Moment hierarchy for the spin-1/2 Heisenberg model on a modulated triangular lattice, J = (1, −1, 0.4)

Spins 1/2 sit on an infinite triangular lattice with a periodic pattern of couplings. Its 2D cell has two sites (A, B), and A(1,0) is A shifted by (1,0) cells. Each cell's six bonds form three symmetry classes:
class 1, J₁ = 1: A–A(1,0) (making chains)
class 2, J₂ = −1: B–B(1,0) (making chains)
class 3, J₃ = 0.4: A–B, A–B(1,0), A–B(0,1), A–B(1,1) (making a connected net)
H = Σ J Sᵢ·Sⱼ counts each bond once, with ħ = 1. Bound the ground-state energy per site, e.

Bounds and proved ranges are rounded outwards (lower ends down, upper ends up), and a tiny safety margin can shift even round values. Gaps and percentages come from the printed numbers.

Let c₁, c₂, c₃ be the means of ⟨S·S⟩ over each class. Then e = 0.5 c₁ − 0.5 c₂ + 0.8 c₃. Adding angular momenta shows −c₂ ≥ −1/4 on a bond, 2c₁ ≥ −1 on a two-arm star (A, A(1,0), A(−1,0)) and c₁ + 2c₃ ≥ −3/4 on a triangle (A, B, A(−1,0)). Multiplying by 0.5, 0.05 and 0.4 and summing gives e ≥ −0.4750.

Any state bounds e from above. These repeat a unit along the given cell vectors, perhaps with commuting or disjoint gates on top, so that interval arithmetic can evaluate them on the infinite lattice.
optimized unit | repeated by | e ≤
four unentangled spins | (1,1) (1,−1) | −0.29 + 10⁻⁶
four spins with 12 commuting gates exp(−iθSᶻSᶻ), one a bond, in local axes | (1,1) (1,−1) | −0.3577
one 16-site cluster | (3,1) (2,−2) | −0.3631
one 16-site cluster joined by four 4-site gates | (3,1) (2,−2) | −0.3734

The matrix ⟨P†Q⟩ over any list of operators is positive semidefinite in every state. A ground state averaged over symmetries keeps its energy, so entries can be equated under translations and 4 point operations, and many vanish or coincide by spin symmetries and time reversal. Optimizing over the remaining entries, or moments, is a semidefinite program, whose dual certificate is verified in interval arithmetic. Lists are centred on A and B, with 1 included, and reach is the sum of an operator's sites' distances from the centre, in bonds. For example, with A, A(1,0), B as sites 0 to 2, the matrix's real part, summed over components, includes
P \ Q | S₀ | S₁ | S₂ | iS₀×S₁ | iS₀×S₂
S₀ | 3/4 | c₁ | c₃ | −c₁ | −c₃
S₁ | c₁ | 3/4 | ⟨S₁·S₂⟩ | c₁ | 0
S₂ | c₃ | ⟨S₁·S₂⟩ | 3/4 | 0 | c₃
iS₀×S₁ | −c₁ | c₁ | 0 | 3/8 − (1/2)c₁ | (1/2)⟨S₁·S₂⟩
iS₀×S₂ | −c₃ | 0 | c₃ | (1/2)⟨S₁·S₂⟩ | 3/8 − (1/2)c₃

rung | operators added (how many at each centre) | moments | e ≥ | relative gap to −0.3734 | uncertified c₁, c₂, c₃ | seconds
1 | Sᵢ to reach 1 (7+7) | 10 | −0.8701 | 133% | −0.51, 0.75, −0.30 | <0.1
2 | Sᵢ to reach 3 (37+37) | 57 | −0.8701 | 133% | −0.51, 0.75, −0.30 | <0.1
3 | Sᵢ·Sⱼ on bonds to reach 3 (30+30) | 132 | −0.4729 | 27% | −0.48, 0.25, −0.13 | <0.1
4 | Sᵢ×Sⱼ on bonds to reach 5 (72+72) | 553 | −0.4256 | 14% | −0.37, 0.24, −0.15 | 0.4
5 | rank-2 SᵢSⱼ on bonds to reach 3 (30+30) | 553 | −0.4256 | 14% | −0.37, 0.24, −0.15 | 0.4
6 | products of spins two steps apart to reach 2 (63+63) | 1179 | −0.4145 | 11% | −0.39, 0.24, −0.12 | 0.9
7 | three-spin products to reach 2 (60+60) | 1353 | −0.4007 | 7.3% | −0.38, 0.25, −0.11 | 1
8 | Sᵢ to reach 4 (61+61); Sᵢ·Sⱼ on bonds to reach 4 (42+42); Sᵢ×Sⱼ on bonds to reach 8 (156+156); rank-2 SᵢSⱼ on bonds to reach 4 (42+42); products of spins two steps apart to reach 3 (135+135); three-spin products to reach 3 (156+156) | 4419 | −0.3962 | 6.1% | −0.38, 0.24, −0.11 | 24
Rank 2 is the symmetric traceless part of the tensor product, and pairs two steps apart get all three products. Three-spin products live on connected triples, as Sᵢ(Sⱼ·Sₖ) and Sᵢ·(Sⱼ×Sₖ). The levels of a bond require −c₂ ≥ −0.25, but rungs 1 and 2 have −0.75 and −0.75. Rung 3 has −0.25.

Starting from rung 7's −0.4007, each group of operators is either dropped or extended by one shell, and the extensions' gains were used to choose rung 8:
operators | e ≥ if dropped | next reach (how many) | moments | e ≥ if extended
Sᵢ | −0.4049 | 4 (61+61) | 1802 | −0.4006
Sᵢ·Sⱼ on bonds | −0.4009 | 4 (42+42) | 1440 | −0.4007
Sᵢ×Sⱼ on bonds | −0.4085 | 6 (90+90) | 1607 | −0.4005
rank-2 SᵢSⱼ on bonds | −0.4007 | 4 (42+42) | 1440 | −0.4007
products of spins two steps apart | −0.4019 | 3 (135+135) | 1943 | −0.4003
three-spin products | −0.4145 | 3 (156+156) | 1989 | −0.3976
Dropping three-spin products costs most, 0.0138 or 51% of that rung's gap. Of the extensions that were run, that of three-spin products gains most, 0.0031 or 11% of that rung's gap. Adding Sᵢ·Sⱼ on bonds gained 0.3972 at first, but only 0.0002 of that is lost by dropping them now.

Rung 8 raises the −0.4750 worked out above to −0.3962, with a separate certificate that isn't printed. So −0.3962 ≤ e ≤ −0.3734, which is 0.0834 to 0.1062 below the unentangled state's −0.29. Diagonalizing 20 sites with periods (4,−1) (2,2) gives an uncertified −0.3838. Minimizing and maximizing a mean under rung 7 and e ≤ −0.3734 bounds it too.
symmetry-averaged mean | rung 8, uncertified | best trial state | proved range
c₁ | −0.379 | −0.363 | −0.459 to −0.169
c₂ | 0.244 | 0.244 | ≥ 0.180
c₃ | −0.106 | −0.087 | −0.218 to −0.024
S·S on A–A(0,1) (2 steps) | 0.017 | not run | −0.272 to 0.240
S·S on A–B(−1,0) (2 steps) | −0.068 | not run | −0.167 to 0.047
S·S on A–B(0,−1) (3 steps) | −0.061 | not run | −0.227 to 0.172
S·S on A–B(−2,0) (3 steps) | −0.075 | not run | not run
S·S on A–A(0,2) (4 steps) | 0.025 | not run | not run

At other values of J₂, rung 7 and a state with commuting gates, its repeating unit and angles chosen afresh for each row, give these bounds, beside the rung's uncertified means:
J₂ | e ≥ | e ≤ | relative gap | c₁ | c₂ | c₃ | S·S on A–A(0,1)
−1.75 | −0.4930 | −0.4495 | 9.7% | −0.38 | 0.25 | −0.11 | 0.02
−1.5 | −0.4622 | −0.4188 | 10% | −0.38 | 0.25 | −0.11 | 0.02
−1.25 | −0.4314 | −0.3882 | 11% | −0.38 | 0.25 | −0.11 | 0.02
−0.75 | −0.3701 | −0.3274 | 13% | −0.37 | 0.24 | −0.12 | 0.02
−0.5 | −0.3397 | −0.2971 | 14% | −0.37 | 0.24 | −0.12 | 0.02
0 | −0.2842 | −0.2373 | 20% | −0.33 | 0.08 | −0.15 | 0.03